Dicke model of 4 qubits with a direct dipole coupling

N = 4 qubits with Pauli matrices X, Y, Z couple to an untruncated mode through q = a + a† and y = ΣXᵢ/√N. In units of a's quantum,
H = a†a + 0.125ΣZᵢ + qy + 0.5y².
Enclose the ground energy E over all spin sectors, and ⟨q²⟩.

Bounds are rounded outwards (lower ones down, upper ones up), and product states' energies are rounded up. Gaps come from the printed numbers.

With |A|² = A†A, a†a = |a − a†|²/4 + q²/4 − 1/2, so the commuting coordinates x = (q, y) have the potential xᵀKx/4, with K = [1, 2; 2, 2]. The qubits' splitting is Δ = 0.25. If their total spin were an oscillator (Holstein–Primakoff), the squared frequencies would be the eigenvalues of diag(1, 0.25)(K + diag(0, 0.25)), so z² − 1.5625z − 0.4375 = 0 and z ≈ −0.242, 1.80. A negative root means that ⟨X⟩ = 0 is unstable at large N, so there is no estimate. A product state with ⟨X⟩ = 0.995, and each mode in its best Gaussian state, gives E ≤ −2.02499. Ritz's method on 405 permutation-symmetric states about ⟨X⟩ = 0 gives E ≤ −2.02889, a gain of C ≈ 0.00390.

From below, subtract |A|²/4 for one operator A on each mode and each qubit, as if the ground state were a Gaussian in x.
For a: A = (a − a†) + 0.995q + 1.99y. Its commutator leaves (0.995 − 1)/2 = −0.0025.
For a qubit: A = −icY + 1.415(X − y/√4) + (0.091q + 0.194y)/√4. Its own X has the weight 1.415 + (0.194 − 1.415)/4 = 1.10975, so c = 0.25/1.10975 ≈ 0.22528 makes the commutator supply 0.125Z. In the sum over the group, Σ(X − y/√N)² = N − y² and its cross terms cancel, so the group costs 4(c² + 1.415²)/4 ≤ 2.05298.
Let W's rows be the linear forms in x that end each A. What is left of K is
K + diag(0, 1.415²) − WᵀW = [0.001694, 0.002296; 0.002296, 0.004489].
That is positive semidefinite, with the nonzero pivots 0.0017, 0.0014, so E ≥ −0.0025 − 2.05298 = −2.05548.

With more digits, and with parts of W left out:
restriction | lower bound | gap/C | time
no x in the mode's A (adiabatic) | −2.526 | 127 | 9 ms
W diagonal | −2.540 | 131 | 9 ms
no q in the qubits' A | −2.056 | 7.0 | 8 ms
no y in the mode's A | −2.510 | 123 | 9 ms
no restriction | −2.05303 | 6.2 | 8 ms

Re-optimized squares give H + 0.01q² ≥ −1.89343 and H − 0.01q² ≥ −2.22592. Subtracting E ≤ −2.02889 and dividing shows 13.546 ≤ ⟨q²⟩ ≤ 19.703 in the ground state, where a's vacuum has 1.

With one thing changed, and C taken afresh in each row:
change | product state's ⟨X⟩ | its energy | oscillator estimate | E | gap/C
mode–qubit couplings × 0.25 | 0 | 0.000 | −0.262 | [−0.281, −0.267] | 0.052
× 0.5 | 0 | 0.000 | −0.306 | [−0.320, −0.308] | 0.039
× 0.75 | 0.943 | −0.333 | −0.500 | [−0.503, −0.478] | 0.17
× 1.5 | 0.999 | −7.0073 | unstable | [−7.0158, −7.0086] | 5.5
× 2 | 1 | −14.0000 | unstable | [−14.0080, −14.0043] | 0.86
each N × 4 | 0.993 | −8.1176 | unstable | [−8.1416, −8.1224] | 4.0
each N × 20 | 0.992 | −40.6169 | unstable | [−40.6405, −40.6224] | 3.3